Bounds on the spin states of a dimer of face-sharing t₂g ions with six electrons

The cluster has six orbitals and six electrons, with model parameters in eV:
- ion A: orbitals a, e and e′ at ε = 0; U = 2.5, J = 0.5
- ion B: orbitals a, e and e′ at ε = −1; U = 2.5, J = 0.5
Each atom has Σ εᵢnᵢ + U Σ nᵢ↑nᵢ↓, plus Kanamori's (U − 5J/2)nᵢnⱼ − 2J Sᵢ·Sⱼ + J(c†ᵢ↑c†ᵢ↓cⱼ↓cⱼ↑ + h.c.) for each pair of its orbitals. The hopping −t Σσ (c†ᵢσ cⱼσ + h.c.) has t = 0.2 for A(a)–B(a); t = −0.05 for A(e)–B(e) and A(e′)–B(e′).

E(S) is this finite model's lowest energy with total spin S, measured from 3 eV, the rounded minimum without hopping. Which spin is lowest, and how much of the Hilbert space does a proof need?

Bounds are rounded outwards (lower ones down, upper ones up, after a tiny safety margin that can shift even round values). Differences and percentages come from the printed numbers, and those marked ≤ are rounded up.

Write n(s) for an atom with n electrons and spin s. The atomic multiplets used below are
- A: 1(1/2) at 0; 2(1) at 1; 2(0) at 2 and 3.5; 3(3/2) at 3; 3(1/2) at 4.5 and 5.5; 4(1) at 8.5; 4(0) at 9.5; 5(1/2) at 15
- B: 1(1/2) at −1; 2(1) at −1; 2(0) at 0 and 1.5; 3(3/2) at 0; 3(1/2) at 1.5 and 2.5; 4(1) at 4.5; 4(0) at 5.5 and 7; 5(1/2) at 10

Sort the states of spin S into classes by the multiplet on each atom. If a state's parts have lengths xₖ, then ⟨H⟩ ≥ Σ fₖxₖ² − 2Σ τₖₗxₖxₗ, where fₖ is class k's atomic energy and τₖₗ, for l < k, is the norm of the hopping between two classes. So this comparison matrix's lowest eigenvalue bounds E(S) from below. H also conserves the parity of the electron count in each of {A(a), B(a)}, {A(e), B(e)} and {A(e′), B(e′)}, so each parity sector can have its own matrix, and E(S) is at least the least of their bounds. Numerically a lowest state lies in (even, even, even) for S = 0 and 3. There the matrix has 19 classes for S = 0 and one class for S = 3, of which the table lists the main ones.

class | A B | f | τ to earlier rows, S = 0 | τ to earlier rows, S = 3 | x² at the bound, S = 0 | true weight
1 | 3(3/2) 3(3/2) | 0 | – | – | 0.987 | 0.988
2 | 2(1) 4(1) | 2.5 | 0.245 to 1 | no such state | 0.010 | 0.009
3 | 3(1/2) 3(1/2) | 3 | 0.181 to 2 | no such state | 0.00009 | 0.00008
4 | 3(1/2) 3(1/2) | 4.5 + 2.5 − 3 = 4 | 0.130 to 2 | no such state | 0.00003 | <10⁻⁵
5 | 3(1/2) 3(1/2) | 5.5 + 1.5 − 3 = 4 | 0.130 to 2 | no such state | 0.00003 | <10⁻⁵
6 | 2(0) 4(0) | 4.5 | 0.289 to 3, 0.165 to 4, 0.165 to 5 | no such state | <10⁻⁵ | <10⁻⁵
7 | 4(1) 2(1) | 4.5 | 0.245 to 1, 0.181 to 3, 0.130 to 4, 0.130 to 5 | no such state | 0.003 | 0.003
8 | 3(1/2) 3(1/2) | 5 | 0.136 to 2, 0.105 to 6, 0.136 to 7 | no such state | 0.00002 | <10⁻⁵
9 | 2(0) 4(0) | 2 + 7 − 3 = 6 | 0.235 to 4, 0.135 to 8 | no such state | <10⁻⁵ | <10⁻⁵
10 | 2(0) 4(0) | 3.5 + 5.5 − 3 = 6 | 0.235 to 5, 0.135 to 8 | no such state | <10⁻⁵ | <10⁻⁵
11 | 4(0) 2(0) | 6.5 | 0.289 to 3, 0.165 to 4, 0.165 to 5, 0.105 to 8 | no such state | <10⁻⁵ | <10⁻⁵
12 | 1(1/2) 5(1/2) | 7 | 0.272 to 2, 0.209 to 6, 0.135 to 9, 0.135 to 10 | no such state | 0.00002 | <10⁻⁵
13 | 4(0) 2(0) | 8 | 0.235 to 4, 0.135 to 8 | no such state | <10⁻⁵ | <10⁻⁵
14 | 5(1/2) 1(1/2) | 11 | 0.272 to 7, 0.209 to 11, 0.135 to 13 | no such state | <10⁻⁵ | <10⁻⁵
the rest | … | … | … | … | <0.0001 | <0.0001

With their entries unrounded, the whole matrices' lowest eigenvalues are at least −0.03753 and −0.00001. Next, keep all states below a cut in f. Alone they give an upper bound. Keeping their coupling to the rest, whose own block is replaced by floors from its comparison matrix, gives a lower bound. For S = 0 the cuts keep 1, 10 and 108 of 175 states. The last row is a verified diagonalization, and the others took 0.6 s in all.

method | E(0) | E(1) | E(2) | E(3)
classes by charge alone | ≥ −0.0811 | ≥ −0.0642 | ≥ −0.0490 | ≥ −0.0001
classes by multiplet | ≥ −0.0376 | ≥ −0.0316 | ≥ −0.0192 | ≥ −0.0001
classes by multiplet and parity | ≥ −0.0376 | ≥ −0.0314 | ≥ −0.0190 | ≥ −0.0001
cut at 1 eV | [−0.0376, 0.0001] | [−0.0314, 0.0001] | [−0.0190, 0.0001] | [−0.0001, 0.0001]
cut at 3 eV | [−0.0374, −0.0237] | [−0.0313, −0.0199] | [−0.0189, −0.0120] | [−0.0001, 0.0001]
cut at 6 eV | [−0.0372, −0.0371] | [−0.0312, −0.0311] | [−0.0189, −0.0188] | [−0.0001, 0.0001]
all states | [−0.03720, −0.03719] | [−0.03115, −0.03114] | [−0.01888, −0.01887] | [−0.00001, 0.00001]

For S = 0 the multiplet bound in the sector shown misses the last row's upper end by 0.00034 eV, or 0.91% of |E(0)|, which measures the gain from hopping. Making the true state's couplings between classes all negative changes nothing, so the slack comes from its parts not attaining the norms and floors. The ground state is a singlet, and the triplet is 6.04 to 6.06 meV higher. Given its upper bound, the rows down to classes by multiplet already exclude the other spins shown. Successive intervals from S = 0 are in the ratio 1 : 2.03 : 3.12, where a Heisenberg coupling gives 1 : 2 : 3 and pure double exchange gives equal ones.

With every hopping scaled, the bound by multiplet and parity and a numerical eigenvector give these brackets.

factor | E(0) | E(1) | E(2) | E(3) | width/|E(0)|
0.25 | [−0.00234, −0.00233] | [−0.00195, −0.00194] | [−0.00117, −0.00116] | [−0.00001, 0.00001] | –
0.5 | [−0.00935, −0.00932] | [−0.00780, −0.00777] | [−0.00469, −0.00467] | [−0.00001, 0.00001] | ≤0.33%
1.5 | [−0.0851, −0.0832] | [−0.0716, −0.0701] | [−0.04354, −0.04302] | [−0.00001, 0.00001] | 2.3%
2 | [−0.1528, −0.1470] | [−0.1295, −0.1247] | [−0.0795, −0.0778] | [−0.00001, 0.00001] | 3.9%